Error bounds on the Si1–Si2 midpoint density in disilane

Disilane, H₆Si₂, has the SMILES [SiH3][SiH3], whose order numbers its heavy atoms. The conformer taken has these (x, y, z) in Å and their images under x → −x and (y, z) → (−y, −z): Si1 (0, 0, −1.13), H on Si1 (1.20, 0.69, −1.65), H on Si1 (0, −1.39, −1.65). Ĥ is the Coulomb Hamiltonian of 10 electrons (24 more are frozen) in 9 orbitals: 2au² 6bu² 2bg² 6ag² 7ag² of Hartree–Fock (RHF) in cc-pVDZ, and the span of their 4 most occupied MP2 natural virtuals. Its rounded integrals define a finite-basis problem, not the continuum one. Energies are in mEh, with totals counted from E(RHF) = −581.336 Eh. The Fock levels are 2au −503 (59% on H), 6bu −502 (59% on H), 2bg −471 (68% on H), 6ag −470 (68% on H), 7ag −413, 7bu 247, 3au 248, 8ag 364 and 8bu 379. Percentages are uncertified weights of orbitals on atoms (all H together) and, below, of vectors in excitations i → a of the RHF determinant (only the largest are listed).

ψ is the lowest of 1374 ¹Ag states (in C₂h), and A is the Si1–Si2 midpoint density, the density of all electrons halfway between those nuclei (in a₀⁻³). Operators are projected on these states. Enclose ⟨A⟩ in ψ from the means E, a and standard deviations σ, Δ of Ĥ, A in trial states φ: configuration interaction truncated by excitation rank. A sharp floor under the second level may be used. Bounds are rounded outwards. Widths are taken from the printed bounds; other table entries, intermediate steps and diagnostics use unrounded values.

As an exception, ratios quoted in the text come from the printed numbers. Bounds on sin θ and the margin after ± are rounded up, and the worst-case cos θ down.

The one-electron matrix of A has the rounded eigenvalues 0 (×8), 0.0592, and the frozen electrons add 0.0275. Filling the unrounded ones from either end with 5 pairs gives A₋ = 0.027 ≤ A ≤ A₊ = 0.146. The determinant's Δ² = 2×0.0271² (7ag → 8ag) ≈ 0.038², and its σ² = 165² is 7.7% 6bu 7ag → 7bu 8ag, 7.6% 2au 7ag → 3au 8ag and 6.7% 7ag² → 7bu². The second ¹Ag level (62% 6bu → 7bu), rounded down, is β = 482. A verified Cholesky factorization of Ĥ − β plus a rank-one term proves that only ψ lies below it (this step needs the whole matrix, and is not timed below).

Write ψ = φ cos θ + χ sin θ, with χ ⊥ φ. Any admixture of levels above β adds to the spread of φ's energy, so (Temple, Eckart) tan θ ≤ σ/(β − E), which for CISD is 31.96/(482 + 23.4): at worst, sin θ = 0.06312 and cos θ = 0.9980. If B ⪰ 0 has mean b in φ, Cauchy–Schwarz gives ⟨B⟩ ≥ ⟨ψ|B|φ⟩²/b ≥ (b cos θ − Δ sin θ)²/b for a positive bracket (Weinhold). Here a = 0.1087 and Δ = 0.03822. For B = A − 0.027 the bracket is 0.0817×0.9980 − 0.03822×0.06312 = 0.0791, so ⟨A⟩ ≥ 0.027 + 0.0791²/0.0817 ≈ 0.1035. For B = 0.146 − A the bracket is 0.0373×0.9980 − 0.03822×0.06312 = 0.0348, so ⟨A⟩ ≤ 0.146 − 0.0348²/0.0373 ≈ 0.114. Without Δ, the bound a ± (A₊ − A₋) sin θ = 0.1087 ± 0.00752 is 1.5 times as wide.

The same steps for each trial state, with the milliseconds taken to find it, give:
φ | dimension | ms | E | σ | a | Δ | sin θ ≤ | lower | upper
RHF | 1 | <0.1 | 0.0 | 165 | 0.1103 | 0.0384 | 0.325 | 0.079 | 0.134
CISD | 67 | 0.4 | −23.4 | 32.0 | 0.1087 | 0.0382 | 0.0632 | 0.1035 | 0.1135
CISDT | 277 | 3 | −23.6 | 25.8 | 0.1085 | 0.0382 | 0.0511 | 0.1044 | 0.1125
CISDTQ | 720 | 36 | −23.9 | 3.32 | 0.1085 | 0.0382 | 0.00657 | 0.1080 | 0.1091
CISDTQ5 | 1119 | 130 | −23.9 | 1.97 | 0.10851 | 0.0382 | 0.00389 | 0.10820 | 0.10881
CISDTQ56 | 1328 | 200 | −23.9 | 0.152 | 0.108507 | 0.0382 | 0.000301 | 0.108483 | 0.108530

The RHF value, 0.1102568, is first excluded by CISDTQ, and CISDTQ56 proves that correlation in this space lowers ⟨A⟩ by 0.001726 to 0.001774 a₀⁻³. The width at CISDTQ56 is 2.7% of 0.00175, the distance from RHF's 0.11026 to the uncertified true 0.10851.

Diagonalization (uncertified) gives E₀ = −23.89 and ⟨A⟩ = 0.1085068, and locates the slack. For some of the trial states, the table compares the bound on sin θ that an exact E₀ would allow with the true value, and then shows what the error χ is made of and how much it changes ⟨A⟩:
φ | E − E₀ | Eckart's √((E − E₀)/(β − E₀)) | true sin θ | χ | unsigned cosine of χ and (A − a)φ | linear term, sin 2θ ⟨χ, Aφ⟩ | ⟨A⟩ − a
CISD | 0.52 | 0.033 | 0.017 | 48% triples | 0.11 | −0.00014 | −0.00015
CISDT | 0.30 | 0.025 | 0.012 | 96% quadruples | 0.031 | −2.9×10⁻⁵ | −3.4×10⁻⁵
CISDTQ | 0.0038 | 0.0028 | 0.0012 | 72% 5-fold excitations | 0.015 | −1.3×10⁻⁶ | −1.3×10⁻⁶
CISDTQ5 | 0.0012 | 0.0016 | 0.00060 | 99% 6-fold excitations | 0.0025 | −1.1×10⁻⁷ | −1.3×10⁻⁷

At CISDT, the bound on sin θ is 4.3 times the truth: it allows for an error only 506 above E₀, while the root-mean-square excitation is 2170. For CISDT, (A − a)φ is 96% singles and χ mainly quadruples, and taking the two as parallel overstates the linear term 32-fold.

With CISDTQ56's sin θ ≤ 0.000301, other observables are bounded too:
observable | range | RHF | a | Δ | lower | upper
spatial extent, Σr² over the 10 active electrons, about the centre of nuclear charge (in a₀²) | [113.1, 180.7] | 151.295 | 151.084 | 10.3 | 151.077 | 151.091
electron repulsion, Σ1/r_ij over pairs of the 10 active electrons (in Eh) | [10.36, 13.42] | 10.8837 | 10.84709 | 0.318 | 10.84690 | 10.84729

Varying Si1–Si2 (moving its two sides rigidly), with new orbitals, CISDTQ56 gives:
Si1–Si2 | β − E | σ | sin θ ≤ | range | a | Δ | lower | upper
2.00 Å | 500 | 0.231 | 0.000462 | [0.047, 0.188] | 0.142485 | 0.0450 | 0.142442 | 0.142527
2.26 Å | 506 | 0.152 | 0.000301 | [0.027, 0.146] | 0.108507 | 0.0382 | 0.108483 | 0.108530
2.60 Å | 484 | 0.0791 | 0.000164 | [0.0119, 0.0972] | 0.072210 | 0.0273 | 0.072200 | 0.072219

So ⟨A⟩ falls at each step from 2.00 Å to 2.60 Å.